A sum of squares for ten Majorana fermions with five couplings

The γᵢ are Hermitian, with γᵢγⱼ + γⱼγᵢ = 2δᵢⱼ, and act on 32 states, of both fermion parities. A string is a Hermitian product such as iγ₁γ₂, and squares to 1. Enclose the lowest eigenvalue E₀ of
  (a) H = −γ₁γ₂γ₄γ₈ − γ₁γ₃γ₄γ₆ + 2γ₂γ₃γ₄γ₅ + 3γ₂γ₃γ₅γ₁₀ − 2γ₄γ₆γ₇γ₉
  (b) H = γ₁γ₂γ₄γ₈ − 3γ₁γ₃γ₄γ₆ + 3γ₂γ₃γ₄γ₅ + 3γ₂γ₃γ₅γ₁₀ + 3γ₄γ₆γ₇γ₉
  (c) H = −2γ₁γ₂γ₄γ₈ − 2γ₁γ₃γ₄γ₆ − 2γ₂γ₃γ₄γ₅ − γ₂γ₃γ₅γ₁₀ − 2γ₄γ₆γ₇γ₉

Bounds are rounded outwards (lower ones down, upper ones up). Unless stated otherwise, percentages come from the rounded numbers as printed.

(a) Giving each term its own lowest eigenvalue, E₀ ≥ −9. The aim is to write the energy as a constant plus squares A†A, whose means cannot be negative. Take
  A₁ = 4 + 4γ₂γ₃γ₅γ₁₀ + γ₁γ₃γ₅γ₈ − 2γ₂γ₃γ₅γ₆γ₇γ₉ + 2γ₁γ₂γ₄γ₅γ₆γ₁₀
    A₁†A₁ = 41 + 32γ₂γ₃γ₅γ₁₀ + 8γ₁γ₃γ₅γ₈ + 8γ₁γ₂γ₈γ₁₀ + 16γ₆γ₇γ₉γ₁₀ − 16γ₁γ₃γ₄γ₆
  A₂ = 6γ₄ − 3γ₁₀ + 4γ₂γ₃γ₅ − 2γ₁γ₂γ₈ − 4γ₆γ₇γ₉
    A₂†A₂ = 81 + 48γ₂γ₃γ₄γ₅ − 24γ₁γ₂γ₄γ₈ − 48γ₄γ₆γ₇γ₉ + 24γ₂γ₃γ₅γ₁₀ − 12γ₁γ₂γ₈γ₁₀ − 24γ₆γ₇γ₉γ₁₀ − 16γ₁γ₃γ₅γ₈
Let W = 3A₁†A₁ + 2A₂†A₂, and compare it with the energy term by term:
operator | coefficient in W | in 48H
γ₁γ₂γ₄γ₈ | 2·(−24) = −48 | −48
γ₁γ₃γ₄γ₆ | 3·(−16) = −48 | −48
γ₂γ₃γ₄γ₅ | 2·48 = 96 | 96
γ₂γ₃γ₅γ₁₀ | 3·32 + 2·24 = 144 | 144
γ₄γ₆γ₇γ₉ | 2·(−48) = −96 | −96
γ₁γ₃γ₅γ₈ | 3·8 + 2·(−16) = −8 | 0
γ₁γ₂γ₈γ₁₀ | 3·8 + 2·(−12) = 0 | 0
γ₆γ₇γ₉γ₁₀ | 3·16 + 2·(−24) = 0 | 0
1 | 3·41 + 2·81 = 285 | 0
So 48H = W − 285 + 8γ₁γ₃γ₅γ₈. As ⟨W⟩ ≥ 0 and no string's mean exceeds 1 in size, E₀ ≥ (−285 − 8)/48 = −293/48 ≥ −6.1042.

For an upper bound, start from the uniform mixture with γ₄γ₆γ₇γ₉ = 1, γ₂γ₃γ₅γ₁₀ = −1. With c = cos θ and s = sin θ, U = exp(iθG/2) has U†PU = cP + i·sPG if P anticommutes with G. Apply U in turn for
  G = iγ₄γ₁₀, c₁ = 12/13, s₁ = 5/13
  G = iγ₁γ₂γ₄γ₅γ₆γ₁₀, c₂ = 24/25, s₂ = 7/25
  G = iγ₁γ₂γ₆γ₇γ₈γ₉, c₃ = 40/41, s₃ = 9/41
Only products of the fixed strings have nonzero means in the starting state, so ⟨γ₁γ₂γ₄γ₈⟩ = c₁s₃ = 108/533, ⟨γ₁γ₃γ₄γ₆⟩ = c₁s₂ = 84/325, ⟨γ₂γ₃γ₄γ₅⟩ = −s₁c₂c₃ = −192/533, ⟨γ₂γ₃γ₅γ₁₀⟩ = −c₁c₂c₃ = −2304/2665, ⟨γ₄γ₆γ₇γ₉⟩ = c₁c₃ = 480/533. This gives ⟨H⟩ = −108/533 − 84/325 + 2·(−192/533) + 3·(−2304/2665) − 2·(480/533) ≤ −5.5762.

Hence −6.1042 ≤ E₀ ≤ −5.5762, a gap of 9.5% of the trial energy's depth below the spectrum's mean (at 0). Numerically (uncertified) E₀ ≈ −6.0828, so the upper bound has 96% of the slack. Of the unrounded lower bound's slack in the ground state, in shares rounded to add up, the squares in turn hold 35%, 65%, and the leftover terms 0%.

(b) Term by term, E₀ ≥ −13. Take
  A₁ = 2 + 6γ₂γ₃γ₄γ₅ − 3γ₄γ₁₀ + 3γ₁γ₂γ₅γ₆ + γ₁γ₃γ₅γ₈ − γ₁γ₃γ₇γ₉
    A₁†A₁ = 60 + 24γ₂γ₃γ₄γ₅ + 12γ₁γ₂γ₅γ₆ + 4γ₁γ₃γ₅γ₈ − 4γ₁γ₃γ₇γ₉ + 36γ₂γ₃γ₅γ₁₀ − 36γ₁γ₃γ₄γ₆ + 12γ₁γ₂γ₄γ₈ + 6γ₂γ₃γ₆γ₈ − 2γ₅γ₇γ₈γ₉
  A₂ = 6γ₁γ₃γ₄γ₆ − 2γ₁γ₂γ₅γ₆ − 6γ₁γ₃γ₇γ₉ + 2γ₂γ₃γ₅γ₆γ₇γ₉ + γ₁γ₂γ₆γ₇γ₈γ₉
    A₂†A₂ = 81 + 24γ₂γ₃γ₄γ₅ + 72γ₄γ₆γ₇γ₉ + 8γ₁γ₃γ₇γ₉ + 4γ₅γ₇γ₈γ₉ − 24γ₁γ₂γ₅γ₆ − 12γ₂γ₃γ₆γ₈ + 4γ₁γ₃γ₅γ₈
Let W = 2A₁†A₁ + A₂†A₂:
operator | in W | in 24H
γ₁γ₂γ₄γ₈ | 2·12 = 24 | 24
γ₁γ₃γ₄γ₆ | 2·(−36) = −72 | −72
γ₂γ₃γ₄γ₅ | 2·24 + 24 = 72 | 72
γ₂γ₃γ₅γ₁₀ | 2·36 = 72 | 72
γ₄γ₆γ₇γ₉ | 72 | 72
γ₁γ₂γ₅γ₆ | 2·12 − 24 = 0 | 0
γ₁γ₃γ₅γ₈ | 2·4 + 4 = 12 | 0
γ₁γ₃γ₇γ₉ | 2·(−4) + 8 = 0 | 0
γ₂γ₃γ₆γ₈ | 2·6 − 12 = 0 | 0
γ₅γ₇γ₈γ₉ | 2·(−2) + 4 = 0 | 0
1 | 2·60 + 81 = 201 | 0
So 24H = W − 201 − 12γ₁γ₃γ₅γ₈. Thus E₀ ≥ (−201 − 12)/24 = −71/8 = −8.875.

For an upper bound, start from the uniform mixture with γ₂γ₃γ₄γ₅ = γ₁γ₂γ₄γ₈ = −1, γ₁γ₃γ₄γ₆ = 1. Apply U in turn for
  G = iγ₂γ₃γ₅γ₆γ₇γ₉, c₁ = 4/5, s₁ = −3/5
  G = iγ₁γ₂γ₄γ₅γ₆γ₁₀, c₂ = 15/17, s₂ = −8/17
Then ⟨γ₁γ₂γ₄γ₈⟩ = ⟨γ₂γ₃γ₄γ₅⟩ = −c₁c₂ = −12/17, ⟨γ₁γ₃γ₄γ₆⟩ = c₂ = 15/17, ⟨γ₂γ₃γ₅γ₁₀⟩ = s₂ = −8/17, ⟨γ₄γ₆γ₇γ₉⟩ = s₁ = −3/5. This gives ⟨H⟩ = −12/17 − 3·(15/17) + 3·(−12/17) + 3·(−8/17) + 3·(−3/5) = −738/85 ≤ −8.6823.

Hence −8.875 ≤ E₀ ≤ −8.6823, a gap of 2.2% of the trial energy's depth below the spectrum's mean (at 0). Numerically E₀ ≈ −8.8310, so the upper bound has 77% of the slack. The squares hold 63%, 37%, and the leftover terms 0%.

(c) Term by term, E₀ ≥ −9. Take
  A₁ = 2 − 6γ₂γ₃γ₅γ₁₀ − γ₁γ₃γ₅γ₈ + γ₂γ₃γ₅γ₆γ₇γ₉ − 6γ₁γ₂γ₄γ₅γ₆γ₁₀
    A₁†A₁ = 78 − 24γ₂γ₃γ₅γ₁₀ − 4γ₁γ₃γ₅γ₈ + 12γ₁γ₂γ₈γ₁₀ + 12γ₆γ₇γ₉γ₁₀ − 72γ₁γ₃γ₄γ₆
  A₂ = 6γ₄ − γ₁₀ − 3γ₂γ₃γ₅ − 3γ₁γ₂γ₈ − 3γ₆γ₇γ₉
    A₂†A₂ = 64 − 36γ₂γ₃γ₄γ₅ − 36γ₁γ₂γ₄γ₈ − 36γ₄γ₆γ₇γ₉ − 6γ₂γ₃γ₅γ₁₀ − 6γ₁γ₂γ₈γ₁₀ − 6γ₆γ₇γ₉γ₁₀ + 18γ₁γ₃γ₅γ₈
Let W = A₁†A₁ + 2A₂†A₂:
operator | in W | in 36H
γ₁γ₂γ₄γ₈ | 2·(−36) = −72 | −72
γ₁γ₃γ₄γ₆ | −72 | −72
γ₂γ₃γ₄γ₅ | 2·(−36) = −72 | −72
γ₂γ₃γ₅γ₁₀ | −24 + 2·(−6) = −36 | −36
γ₄γ₆γ₇γ₉ | 2·(−36) = −72 | −72
γ₁γ₃γ₅γ₈ | −4 + 2·18 = 32 | 0
γ₁γ₂γ₈γ₁₀ | 12 + 2·(−6) = 0 | 0
γ₆γ₇γ₉γ₁₀ | 12 + 2·(−6) = 0 | 0
1 | 78 + 2·64 = 206 | 0
So 36H = W − 206 − 32γ₁γ₃γ₅γ₈. Thus E₀ ≥ (−206 − 32)/36 = −119/18 ≥ −6.6112.

For an upper bound, start from the uniform mixture with γ₂γ₃γ₄γ₅ = γ₁γ₃γ₄γ₆ = γ₁γ₂γ₄γ₈ = 1. Apply U in turn for
  G = iγ₂γ₃γ₅γ₆γ₇γ₉, c₁ = 15/17, s₁ = −8/17
  G = iγ₁γ₂γ₄γ₅γ₆γ₁₀, c₂ = 40/41, s₂ = 9/41
Then ⟨γ₁γ₂γ₄γ₈⟩ = ⟨γ₂γ₃γ₄γ₅⟩ = c₁c₂ = 600/697, ⟨γ₁γ₃γ₄γ₆⟩ = c₂ = 40/41, ⟨γ₂γ₃γ₅γ₁₀⟩ = s₂ = 9/41, ⟨γ₄γ₆γ₇γ₉⟩ = −s₁ = 8/17. This gives ⟨H⟩ = −2·(600/697) − 2·(40/41) − 2·(600/697) − 9/41 − 2·(8/17) = −4569/697 ≤ −6.5552.

Hence −6.6112 ≤ E₀ ≤ −6.5552, a gap of 0.85% of the trial energy's depth below the spectrum's mean (at 0). Numerically E₀ ≈ −6.5826, so the lower bound has 51% of the slack. The squares hold 17%, 83%, and the leftover terms 0%.